Energy bounds for the spin-½ Heisenberg chain with random bonds

An infinite chain has spins Sₙ of length ½ (ħ = 1). A bond of type A adds 0.5 Sₙ·Sₙ₊₁ to H, and one of type B adds Sₙ·Sₙ₊₁. Each bond is independently A with probability 2/3. Bound the ground-state energy per site, e.

Bounds are rounded outwards (lower ones down, upper ones up). Gaps and percentages come from the printed numbers.

Share each term equally among the windows of three spins that hold it. H is the sum of the windows' operators, so e is at least the mean of their lowest levels.

bonds | frequency | operator | lowest level
AA | 4/9 | 0.25 S₁·S₂ + 0.25 S₂·S₃ | −0.25
AB | 2/9 | 0.25 S₁·S₂ + 0.5 S₂·S₃ | −(3 + 2√3)/16 ≈ −0.4040
BA | 2/9 | 0.5 S₁·S₂ + 0.25 S₂·S₃ | −(3 + 2√3)/16 ≈ −0.4040
BB | 1/9 | 0.5 S₁·S₂ + 0.5 S₂·S₃ | −0.5

So e ≥ −0.3463.

From above, cut the chain into blocks in symmetrized ground states, so that cut bonds average to zero. For example, open blocks have ground energies −0.375 for A, −0.750 for B, −0.808 for AAA, −1.161 for AAB, −1.000 for ABA, −1.286 for ABB, −1.526 for BAB and −1.616 for BBB. Cuts chosen from left to right, each after seeing the bonds of the longest allowed block and the next bond, give e ≤ −0.262 for blocks of up to 2 spins, −0.288 for 4, −0.296 for 6, −0.299 for 8 and −0.301 for 10.

In the optimized lower bounds below, each window may pass to the next any operator on their common spins, which can beat the shares printed above. A gap is the distance to −0.301, as a fraction of |e| ≈ 0.301.

spins | words | equal shares | gap | optimized | gap | time
3 | 4 | −0.3463 | 15% | −0.3463 | 15% | 0.09 s
4 | 8 | −0.366 | 22% | −0.343 | 14% | 0.2 s
5 | 16 | −0.334 | 11% | −0.323 | 7.3% | 0.6 s
6 | 32 | −0.341 | 13% | −0.322 | 7.0% | 3 s
7 | 64 | −0.328 | 9.0% | −0.316 | 5.0% | 15 s

Hence −0.316 ≤ e ≤ −0.301. The lower bound comes from the optimized windows of seven spins in this table, by a separate certificate that is not printed. As an uncertified estimate, a matrix-product state on a typical sample of 1500 bonds has −0.309 per site, which suggests that roughly 53% of this gap is the upper bound's.